Order of two Bloch levels at Γ in a base-centred orthorhombic lattice with space group Cmcm

A particle in the infinite continuum has H = −∇² + V, with

V = C₁ − 0.8 C₂
C₁ = cos x cos y
C₂ = cos 2x sin 2y sin z

The coordinates are the phases bᵢ·r of the conventional cell's reciprocal basis, so ∇² = ∂x² + 1.5∂y² + 2∂z², with energies in units of ħ²b₁²/2m. Reciprocal vectors G = (h, j, l) have integer entries with h + j even, and |G|² = h² + 1.5j² + 2l².

At Bloch vector k = (0, 0, 0), sector A is even under (x, y, z) → (−x, y, z), and odd under (x, −y, z + π) and (−x, y, −z + π). Sector B is even under (−x, y, z), and odd under (x, −y, z + π) and (−x, −y, −z). Bound their lowest levels, E_A and E_B, and Δ = E_B − E_A.

Bounds are rounded outwards (lower ones down, upper ones up). Percentages, and bounds on Δ for this V, come from the printed numbers.

Term by term V ≥ −(1×1 + 0.8×1) = −1.8, and subdividing the cell proves V ≥ v = −1.58.

Sector A has symmetrized waves of kinetic energy 2, 4.5, 6, …, of which ten are needed.

function | kinetic energy t | mean square
f₁ = cos z | 2 | 1/2
f₂ = cos x cos y cos z | 4.5 | 1/8
f₃ = cos 2x cos z | 6 | 1/4
f₄ = cos 2y cos z | 8 | 1/4
f₅ = cos x sin y sin 2z | 10.5 | 1/8
f₆ = cos 2x cos 2y cos z | 12 | 1/8
f₇ = cos 2x sin 2y sin 2z | 18 | 1/8
f₈ = cos 3x sin y sin 2z | 18.5 | 1/8
f₉ = cos x sin 3y sin 2z | 22.5 | 1/8
f₁₀ = cos 3x sin 3y sin 2z | 30.5 | 1/8

C₁f₁ = f₂
C₂f₁ = (1/2) f₇
Vf₁ = f₂ − 0.4 f₇
C₁f₂ = (1/4) f₁ + (1/4) f₃ + (1/4) f₄ + (1/4) f₆
C₂f₂ = (1/8) f₅ + (1/8) f₈ + (1/8) f₉ + (1/8) f₁₀
Vf₂ = 0.25 f₁ + 0.25 f₃ + 0.25 f₄ − 0.1 f₅ + 0.25 f₆ − 0.1 f₈ − 0.1 f₉ − 0.1 f₁₀

So f₁ has energy θ = 2, and squared couplings (after normalization) w₂ = 1²/4 = 0.25 and w₇ = 0.4²/4 = 0.04. Orthogonal to f₁ and f₂, H ≥ t + v ≥ 6 − 1.58 = 4.42. So E = 1.897 is a lower bound if the Schur complement of H − E on f₁ and f₂ is nonnegative. Each other function lowers that by at most the product of its couplings over t + v − E, which leaves 1/2 × [[a, b], [b, c]], with
a = 0.103 − 0.04/14.523 ≥ 0.1002
c = 0.65075 − 0.03125/2.523 − 0.03125/4.523 − 0.0025/7.023 − 0.015625/8.523 − 0.0025/15.023 − 0.0025/19.023 − 0.0025/27.023 ≥ 0.6288
b = 0.25
As a > 0 and ac ≥ b², E_A ≥ 1.897. From above, f₁ + u f₂ has energy (2 + 0.5 u + 1.125 u²)/(1 + 0.25 u²), and u = −0.39 gives E_A ≤ 1.904.

Sector B starts at t = 2, 2.5, 4.5, …, of which 15 are needed.

function | t | mean square
g₁ = sin z | 2 | 1/2
g₂ = cos x sin y | 2.5 | 1/4
g₃ = cos x cos y sin z | 4.5 | 1/8
g₄ = cos 2x sin z | 6 | 1/4
g₅ = cos 2y sin z | 8 | 1/4
g₆ = cos 2x sin 2y | 10 | 1/4
g₇ = cos 3x sin y | 10.5 | 1/4
g₈ = cos x sin y cos 2z | 10.5 | 1/8
g₉ = cos 2x cos 2y sin z | 12 | 1/8
g₁₀ = cos x sin 3y | 14.5 | 1/4
g₁₁ = cos 2x sin 2y cos 2z | 18 | 1/8
g₁₂ = cos 3x sin y cos 2z | 18.5 | 1/8
g₁₃ = cos 3x sin 3y | 22.5 | 1/4
g₁₄ = cos x sin 3y cos 2z | 22.5 | 1/8
g₁₅ = cos 3x sin 3y cos 2z | 30.5 | 1/8

C₁g₁ = g₃
C₂g₁ = (1/2) g₆ − (1/2) g₁₁
Vg₁ = g₃ − 0.4 g₆ + 0.4 g₁₁
C₁g₃ = (1/4) g₁ + (1/4) g₄ + (1/4) g₅ + (1/4) g₉
C₂g₃ = (1/8) g₂ + (1/8) g₇ − (1/8) g₈ + (1/8) g₁₀ − (1/8) g₁₂ + (1/8) g₁₃ − (1/8) g₁₄ − (1/8) g₁₅
Vg₃ = 0.25 g₁ − 0.1 g₂ + 0.25 g₄ + 0.25 g₅ − 0.1 g₇ + 0.1 g₈ + 0.25 g₉ − 0.1 g₁₀ + 0.1 g₁₂ − 0.1 g₁₃ + 0.1 g₁₄ + 0.1 g₁₅

Here θ = 2, and w₃ = 1²/4 = 0.25, w₆ = 0.4²/2 = 0.08 and w₁₁ = 0.4²/4 = 0.04. Keeping g₁ and g₃, with E = 0.91 below 2.5 − 1.58:
a = 1.09 − 0.08/7.51 − 0.04/15.51 ≥ 1.076
c = 0.8975 − 0.005/0.01 − 0.03125/3.51 − 0.03125/5.51 − 0.0075/8.01 − 0.015625/9.51 − 0.005/12.01 − 0.0025/16.01 − 0.0075/20.01 − 0.0025/28.01 ≥ 0.379
b = 0.25
As a > 0 and ac ≥ b², E_B ≥ 0.91. From above, g₁ + u g₃ has energy (2 + 0.5 u + 1.125 u²)/(1 + 0.25 u²), and u = −0.39 gives E_B ≤ 1.91.

So far −0.994 ≤ Δ ≤ 0.013, which leaves the order open. Now let P project on a sector's n functions of least kinetic energy, listed above or not. Ritz's upper bound ignores the rest. Schur's lower bound keeps the couplings to them, but lowers V to −1.58 among them. Aronszajn's lowers W = V + 1.58 ≥ 0 to WP(PWP)⁻¹PW, and also bounds the second level, which Temple's inequality needs.

sector | n | Ritz (upper) | Schur | Aronszajn | Temple | (upper − best lower)/splitting | time
A | 1 | 2.00 | 1.77 | 1.80 | 1.77 | 1642% | 5 ms
A | 3 | 1.9027 | 1.8985 | 1.8985 | 1.8841 | 34% | 3 ms
A | 7 | 1.9016 | 1.8988 | 1.8988 | 1.8860 | 23% | 4 ms
A | 16 | 1.899109 | 1.899089 | 1.899089 | 1.898904 | 0.16% | 5 ms
A | 38 | 1.89909033 | 1.89909016 | 1.89909017 | 1.89908774 | 0.0013% | 7 ms
B | 1 | 2.00 | 0.91 | 0.91 | no bound | 8949% | 5 ms
B | 3 | 1.903 | 1.883 | 1.883 | 1.637 | 164% | 5 ms
B | 7 | 1.8901 | 1.8865 | 1.8866 | 1.8055 | 29% | 5 ms
B | 17 | 1.88707 | 1.88689 | 1.88690 | 1.88143 | 1.4% | 6 ms
B | 38 | 1.8869119 | 1.8869102 | 1.8869102 | 1.8868082 | 0.014% | 10 ms
B | 85 | 1.88691034 | 1.88691033 | 1.88691033 | 1.88691002 | 8.2×10⁻⁵% | 20 ms

Hence −0.01218000 ≤ Δ ≤ −0.01217983, and B is lower. Among all the levels at this k (uncertified), E_A is band 3 and E_B is band 2.

First-order perturbation theory gives Δ = 0, missing the splitting. Second order gives 2 − 0.25/2.5 − 0.04/16 ≈ 1.89750 for A, which is provably too low, by about 13% of |Δ|. For B it gives 2 − 0.25/2.5 − 0.08/8 − 0.04/16 ≈ 1.88750, which is provably too high, by about 4.8% of |Δ|.

By Hellmann–Feynman, ⟨C⟩ is a level's slope in that term's amplitude. Every term has mean 0 in f₁ and g₁. The means in the converged states are uncertified, and the last column is proved.

term | mean in state A | in state B | Δ without the term
C₁ | −0.19 | −0.20 | [−0.01000, −0.00999]
C₂ | 0.01 | 0.04 | [−0.000001, 0.000001]